The three lowest ³P° levels of O⁶⁺, with the repulsion screened at κ = 0.6

Two electrons move in continuous space around a fixed nucleus of charge 8. In atomic units,
H = p₁²/2 + p₂²/2 − 8/r₁ − 8/r₂ + exp(−0.6r₁₂)/r₁₂.
The ³P° sector has L = 1, odd parity and antisymmetry in the positions of 1 and 2. Its continuum starts at E∞ = −32, the 1s energy of O⁷⁺. Enclose its lowest levels E₁ ≤ E₂ ≤ E₃, relative to the binding energies Bₖ = E∞ − Eₖ, taking the bound on E₄ from a homotopy.

Bounds and the final ranges are rounded outwards (lower ends down, upper ends up), but Ritz values along the path to the nearest. Gaps, shortfalls and margins come from the printed numbers, unless stated otherwise.

The start. Dropping exp(−0.6r₁₂)/r₁₂ leaves the hydrogenic H(0), whose lowest ³P° levels are at least −40.000 (1s2p), −35.556 (1s3p), −34.000 (1s4p), −33.280 (1s5p), −32.889 (1s6p), −32.654 (1s7p), −32.500 (1s8p), −32.396 (1s9p) and −32.320 (1s10p).

The homotopy. H(t) = H(0) + t × exp(−0.6r₁₂)/r₁₂ increases with t, so a lower bound on a level holds for all later t. Each step picks a t at which level j is still under the known bound ρ on level j + 1, and bounds level j by Temple's inequality, Eⱼ ≥ ⟨H⟩ − σ²/(ρ − ⟨H⟩), for a function of 161 terms with variance σ². It starts from H(0)'s level 5, and rounds each bound down:
t | known | ⟨H(t)⟩ | σ² | new
1 | E₅ ≥ −32.889 | −33.1975 | 2.84e-5 | E₄ ≥ −33.198
So the index falls from 5 to 4, and that level's Ritz value at t = 1 is −33.197.

The lowest Ritz values along the path, in the homotopy's space of 161 terms:
t | E₁ | E₂ | E₃ | E₄
0 | −40.000 | −35.556 | −34.000 | −33.280
0.25 | −39.677 | −35.447 | −33.956 | −33.259
0.5 | −39.362 | −35.342 | −33.913 | −33.238
0.75 | −39.055 | −35.241 | −33.871 | −33.218
1 | −38.757 | −35.143 | −33.830 | −33.197

Temple and Lehmann. Take the bound on E₄ as ρ = −33.198. No level lies between E₃ and ρ, so (H − E₃)(H + 33.198) ≥ 0. Any ψ with ⟨H⟩ < −33.198 and variance σ² then gives E₃ ≥ ⟨H⟩ − σ²/(−33.198 − ⟨H⟩). Temple's bound uses the third Rayleigh–Ritz function, and Lehmann's the function that maximizes the right-hand side, among
ψ = [w₂P(Ω) + w₁P(Ω − 2)] exp(−8r₁ − 2.3r₂) + w₂P(Ω − 2) exp(−12r₁ − 12r₂) − (1 ↔ 2),
where wⱼ = xⱼ + iyⱼ, and each P(n) is any polynomial of degree n in r₁, r₂, r₁₂ (absent for n < 0). The table gives the Ritz upper bound, that function's variance, the two lower bounds, and the gap from Lehmann to Ritz.
Ω | terms | Ritz | σ² | Temple | Lehmann | gap/B₃ | seconds
1 | 4 | −4.6 | 496 | – | – | – | 0.03
2 | 12 | −33.52 | 3.95 | −46 | −35.2 | 0.92 | 0.1
3 | 28 | −33.811 | 0.471 | −34.58 | −33.882 | 0.039 | 0.2
4 | 55 | −33.8296 | 0.0319 | −33.881 | −33.8334 | 0.0021 | 0.2
5 | 96 | −33.83036 | 0.00165 | −33.8330 | −33.83076 | 2.2e-4 | 0.6
6 | 154 | −33.830383 | 9.20e-5 | −33.83053 | −33.830424 | 2.2e-5 | 1
Up to Ω = 1 the Ritz value exceeds −33.198, so no lower bound is given. Interval arithmetic certifies −33.830424 ≤ E₃ ≤ −33.830383, and the upper bound gives the scale B₃ ≈ 1.830.

A certificate of 10 terms:
ψ = (1 − 1.13r₂ + 0.0474r₁₂ − 0.709r₂² − 0.0375r₁₂² + 0.532r₂³ + 0.0133r₂r₁₂²) w₂ exp(−8r₁ − 2.3r₂) + (−0.0273 + 0.0243r₂) w₁ exp(−8r₁ − 2.3r₂) + (0.596r₁₂) w₂ exp(−12r₁ − 12r₂) − (1 ↔ 2)
has ⟨H⟩ ≈ −33.7957 and σ² ≈ 0.0610. Subtracting 0.0610/0.5977 gives E₃ ≥ −33.898, which is 0.037 B₃ short of the upper bound. Refitting without each term in turn, with unrounded coefficients, multiplies the shortfall by 9.8, 3.6, 1.2, 3.4, 1.2, 20, 1.2, 1.5, 1.3, 1.4.

Uncertified moments of three trial functions for E₃, where a cusp is the mean logarithmic slope of ψ at contact:
function | Ritz, Ω = 2 | Lehmann, Ω = 2 (mostly level 2) | Ritz, Ω = 6
⟨r₁⟩ = ⟨r₂⟩ | 1.179 | 0.9631 | 1.646
⟨r₁₂⟩ | 2.189 | 1.754 | 3.114
⟨1/r₁₂⟩ | 0.7761 | 0.7511 | 0.4462
cusp in r₁ (Kato's value: −8) | −7.956 | −8.000 | −8.000

Level 2. The lower bound on E₃, rounded down, now serves as ρ = −33.84, with
ψ = [w₂P(Ω) + w₁P(Ω − 2)] exp(−8r₁ − 3r₂) + w₂P(Ω − 2) exp(−12r₁ − 12r₂) − (1 ↔ 2).
Ω | terms | Ritz | σ² | Temple | Lehmann | gap/B₂ | seconds
1 | 4 | −34.8 | 2.05 | −37.0 | −36.9 | 0.67 | 0.03
2 | 12 | −35.125 | 0.441 | −35.47 | −35.194 | 0.022 | 0.1
3 | 28 | −35.1422 | 0.0230 | −35.160 | −35.1465 | 0.0014 | 0.2
4 | 55 | −35.14261 | 0.00196 | −35.1442 | −35.14334 | 2.3e-4 | 0.4
5 | 96 | −35.142624 | 1.91e-4 | −35.14278 | −35.142711 | 2.8e-5 | 1
6 | 154 | −35.1426247 | 2.12e-5 | −35.142641 | −35.1426347 | 3.2e-6 | 2
At Ω = 2, by the unrounded values, Lehmann gives up about 0.015 in ⟨H⟩ to cut σ² from 0.441 to 0.104. So −35.1426347 ≤ E₂ ≤ −35.1426247, and the upper bound gives the scale B₂ ≈ 3.143.

A certificate of 9 terms:
ψ = (1 − 0.97r₂ + 0.15r₁₂ − 0.039r₁r₂ + 0.039r₁r₁₂ − 0.12r₁₂² − 0.37r₂³ − 0.17r₂²r₁₂ + 0.12r₂r₁₂²) w₂ exp(−8r₁ − 3r₂) − (1 ↔ 2)
has ⟨H⟩ ≈ −35.1417 and σ² ≈ 0.0180. Subtracting 0.0180/1.3017 gives E₂ ≥ −35.156, which is 0.0043 B₂ short of the upper bound. Refitted without each term in turn, the shortfall grows by factors of 80, 30, 4.1, 1.1, 1.1, 2.6, 8.7, 1.4, 1.7.

Where the slack in E₂ is. By quadrature, each range of the larger distance holds these shares of the Ritz function's probability and variance:
max(r₁, r₂) | probability at Ω = 5 | σ² at Ω = 2 | σ² at Ω = 5
below 0.06 | < 0.1% | 5.8% | 1.4%
0.06 to 0.3 | 2.0% | 62.7% | 38.5%
0.3 to 2 | 66.4% | 27.8% | 55.0%
2 to 4 | 31.5% | 3.7% | 4.5%
above 4 | 0.1% | < 0.1% | 0.6%

Level 1. The lower bound on E₂, rounded down, now serves as ρ = −35.15, with
ψ = [w₂P(Ω) + w₁P(Ω − 2)] exp(−8r₁ − 4.5r₂) + w₂P(Ω − 2) exp(−12r₁ − 12r₂) − (1 ↔ 2).
Ω | terms | Ritz | σ² | Temple | Lehmann | gap/B₁ | seconds
0 | 1 | −38.4 | 4.33 | −39.8 | −39.8 | 0.21 | 0.01
1 | 4 | −38.736 | 0.525 | −38.89 | −38.801 | 0.0096 | 0.02
2 | 12 | −38.7566 | 0.0318 | −38.7655 | −38.7594 | 4.1e-4 | 0.07
3 | 28 | −38.756949 | 0.00353 | −38.75793 | −38.75748 | 7.9e-5 | 0.2
4 | 55 | −38.756964 | 5.42e-4 | −38.75712 | −38.75708 | 1.7e-5 | 0.4
5 | 96 | −38.7569659 | 8.693e-5 | −38.756991 | −38.756984 | 2.7e-6 | 0.7
So −38.756984 ≤ E₁ ≤ −38.7569659, and the upper bound gives the scale B₁ ≈ 6.757.

A certificate of 8 terms:
ψ = (1 + 0.53r₂ + 0.22r₁₂ + 0.68r₂² − 0.24r₁r₂ + 0.24r₁r₁₂ − 0.18r₁₂² + 0.048r₁₂³) w₂ exp(−8r₁ − 4.5r₂) − (1 ↔ 2)
has ⟨H⟩ ≈ −38.75577 and σ² ≈ 0.0116. Subtracting 0.0116/3.60577 gives E₁ ≥ −38.7590, which is 3.0e-4 B₁ short of the upper bound. Refitted without each term in turn, the shortfall grows by factors of 890, 26, 11, 17, 4.2, 4.4, 3.1, 1.5.

What mattered for E₁. With the space at Ω = 4 restricted in one way at a time, the unrounded bounds lie this far from the unrounded Ritz value at Ω = 5, in units of B₁:
restriction | terms | Ritz above | Lehmann below
full space | 55 | 2.2e-7 | 1.7e-5
without exp(−12r₁ − 12r₂) | 45 | 3.6e-7 | 2.5e-5
no r₁₂ in P | 27 | 3.0e-4 | 0.0055
even powers of r₁₂ in P | 36 | 4.2e-5 | 0.0022
P linear in r₁₂ | 43 | 5.1e-6 | 2.5e-4
P quadratic in r₁₂ | 51 | 4.3e-7 | 3.2e-5
only the factor w₂ | 45 | 3.5e-7 | 2.3e-5

What the starting level buys:
start at t = 0 | steps in t | E₄ ≥ | margin over E₃'s upper bound, in B₃
E₄ ≥ −33.28 | none | −33.28 | 0.30
E₅ ≥ −32.889 | 1 | −33.198 | 0.35
E₆ ≥ −32.654 | 1, 1 | −33.198 | 0.35
E₇ ≥ −32.5 | 1, 1, 1 | −33.198 | 0.35
E₈ ≥ −32.396 | 1, 1, 1, 1 | −33.198 | 0.35
E₉ ≥ −32.32 | 1, 1, 1, 1, 1 | −33.198 | 0.35

What follows. One unit of energy is about 27.211 eV, and the approximate values come from the lower ends. The last 2 columns show how far each lower bound falls short of the best upper one, divided by that level's scale.
k | Bₖ | ≈ Bₖ in eV | H(0) | Lehmann
1 | 6.7569659 to 6.7569840 | 184 | 0.18 | 2.7e-6
2 | 3.1426247 to 3.1426347 | 85.5 | 0.13 | 3.2e-6
3 | 1.830383 to 1.830424 | 49.8 | 0.093 | 2.2e-5
The fourth ³P° level is bound by at most 1.2.